Closed-form bounds for a benzenoid C₃₄H₂₀ hydrocarbon of eight rings in the Hubbard model

The molecule is C₃₄H₂₀, with the SMILES c1ccc2cc3cc4c(ccc5cc6c7ccccc7c7ccccc7c6cc54)cc3cc2c1. Its 34 carbons, numbered in that order, have one π orbital each, and the 41 bonds are 1–2–…–29, 30–31–32–33–34, 1–34, 4–33, 6–31, 8–29, 9–30, 12–29, 14–27, 15–20 and 21–26. The Hamiltonian is H = −t Σ hᵢⱼ + U Σ nᵢ↑nᵢ↓, where hᵢⱼ = Σσ (c†ᵢσ cⱼσ + h.c.) hops along a bond. Here t = 1 and U = 3, so energies are in units of t.

We bracket E₀, the lowest energy of this finite lattice model with 34 π electrons, from the bond graph and its spectrum. Working figures are rounded, while bounds come from interval arithmetic.

Bounds are rounded outwards (lower ones down, upper ones up), and working figures to the nearest. Gaps and percentages come from the printed bounds.

The graph is bipartite, with the 17 atoms 1, 3, 5, 7, 9, 11, 13, 15, 17, 19, 21, 23, 25, 27, 29, 31 and 33 on one sublattice and 17 on the other, so by Lieb's theorem the ground state has spin 0. Its adjacency matrix A has no zero eigenvalues, and the eigenvalues are ±x, where y = x² solves y¹⁷ − 41y¹⁶ + 758y¹⁵ − … − 1600 = 0. So x = 2.58514, 2.45903, 2.26345, 1.97392, 1.95665, 1.69267, 1.49295, 1.41421, 1.31980, 1.28638, 1.19394, 1.05722, 0.91409, 0.79820, 0.69993, 0.56555 and 0.32540. Dropping the repulsion gives E₀ ≥ −2Σx ≥ −47.998.

Langer and Mattis's bound splits H − 25.5 by spin, into two copies of Tσ + 0.75Σsᵢ(nᵢσ − ½), where Tσ is one spin's hopping and sᵢ = 2nᵢ,−σ − 1 = ±1 is conserved. With s the diagonal matrix of those signs, each is at least −½tr√(A² + 0.5625 − 0.75(As + sA)). Changing sign on one sublattice reverses only the last term, so by concavity it can be dropped:
E₀ ≥ 25.5 − tr√(A² + 0.5625) ≈ 25.5 − 2(2.6917 + 2.5709 + 2.3845 + 2.1116 + 2.0955 + 1.8514 + 1.6707 + 1.6008 + 1.5180 + 1.4891 + 1.4100 + 1.2962 + 1.1824 + 1.0953 + 1.0259 + 0.9393 + 0.8175) = −30.0016, and the certified bound is E₀ ≥ −30.002.

Counting closed walks avoids the eigenvalues. From tr A² = 82, Jensen's inequality gives E₀ ≥ 25.5 − 34√(41/17 + 0.5625) ≥ −33.137. The graph has 41 bonds, 62 two-bond paths, 94 three-bond paths, 14 three-armed stars and eight 6-cycles, so tr A⁴ = 2×41 + 4×62 = 330 and tr A⁶ = 2×41 + 12×62 + 6×94 + 12×14 + 12×8 = 1654. The Gauss rule with these moments of y = x² has nodes at the roots of 562y² − 3647y + 3341, 1.104 and 5.385, with weights 23.614 and 10.386. It can only overestimate √(y + 0.5625), whose fourth derivative is negative, so E₀ ≥ −30.313, which recovers 90% of the 3.135 that Jensen lost.

For upper bounds, let the two spins fill the negative levels of −A with opposite staggered potentials ±Δ. At Δ = 0.8, with ω = √(x² + Δ²), each eigenvalue ±x contributes −x²/ω to the hopping energy and Δ/ω to the total staggered moment.

x | eigenvalues | ω | x²/ω | Δ/ω
2.58514 | 2 | 2.7061 | 2.4696 | 0.2956
2.45903 | 2 | 2.5859 | 2.3384 | 0.3094
2.26345 | 2 | 2.4007 | 2.1340 | 0.3332
1.97392 | 2 | 2.1299 | 1.8294 | 0.3756
1.95665 | 2 | 2.1139 | 1.8111 | 0.3784
1.69267 | 2 | 1.8722 | 1.5304 | 0.4273
1.49295 | 2 | 1.6938 | 1.3159 | 0.4723
1.41421 | 2 | 1.6248 | 1.2309 | 0.4924
1.31980 | 2 | 1.5433 | 1.1287 | 0.5184
1.28638 | 2 | 1.5149 | 1.0923 | 0.5281
1.19394 | 2 | 1.4372 | 0.9919 | 0.5566
1.05722 | 2 | 1.3258 | 0.8430 | 0.6034
0.91409 | 2 | 1.2147 | 0.6879 | 0.6586
0.79820 | 2 | 1.1301 | 0.5638 | 0.7079
0.69993 | 2 | 1.0630 | 0.4609 | 0.7526
0.56555 | 2 | 0.9797 | 0.3265 | 0.8166
0.32540 | 2 | 0.8636 | 0.1226 | 0.9264

The hopping energy is −41.7546, and the moment per atom is m = 0.53840. Each atom's double occupancy is (1 − mᵢ²)/4, and uneven moments only lower the total, so this spin-density wave's repulsion is at most 25.5(1 − m²) ≈ 18.1082, and E₀ ≤ −23.646. A self-consistent unrestricted determinant reaches −23.718, with |n↑ − n↓| = 0.63 (5, 30, 32), 0.62 (7), 0.61 (13, 28), 0.60 (3, 10, 11, 34), 0.58 (16, 19, 22, 25), 0.57 (1, 2), 0.56 (17, 18, 23, 24), 0.48 (8, 14, 27, 29), 0.47 (6, 9, 12, 15, 20, 21, 26, 31) and 0.46 (4, 33) on the atoms in brackets.

The free determinant Φ can also be mixed with Σ(nᵢ↑ − ½)(nᵢ↓ − ½)Φ. Φ's bond orders pᵢⱼ = (sign A)ᵢⱼ run from 0.425 on 20–21 to 0.785 on 10–11. Before rounding, they have Σp⁴ = 5.637 over all pairs and Σp³ = 8.779 over bonds. By Wick's theorem the new state has norm² v = (34 + 2×5.637)/16 = 2.830, and lies (47.997 + 2×8.779)/(4v) = 5.791 above Φ. This two-state mixture has about −22.497 + 2.8955 − √(2.8955² + 9v), and gives E₀ ≤ −25.419.

A product of singlets puts the six-electron ground state on the hexagons {1, 2, 3, 4, 33, 34}, {6, 7, 8, 9, 30, 31}, {12, 13, 14, 27, 28, 29}, {15, 16, 17, 18, 19, 20} and {21, 22, 23, 24, 25, 26} (at most −4.4333 each) and the two-electron one on 10–11 (1.5 − √6.25 = −1.0000), and leaves one electron on each of atoms 5 and 32. The other 10 bonds average to zero, so E₀ ≤ −23.166.

With the two-state mixture, −30.002 ≤ E₀ ≤ −25.419, a gap of 18% of that state's binding energy from separate atoms. Redoing the closed-form constructions at other U, with Δ retuned (to 0, the free determinant, for U ≤ 2), gives:

U | E₀ ≥ | ≤ spin-density wave | ≤ two-state mixture | ≤ product of singlets | gap to the best of these
0.5 | −43.997 | −43.747 | −43.866 | −38.141 | 0.30%
1 | −40.471 | −39.497 | −39.950 | −34.567 | 1.3%
2 | −34.613 | −30.997 | −32.540 | −28.283 | 6.4%
4 | −26.319 | −18.767 | −18.426 | −19.171 | 37%
8 | −17.148 | −10.004 | 9.134 | −10.712 | 60%
16 | −9.689 | −5.092 | 63.830 | −5.547 | 75%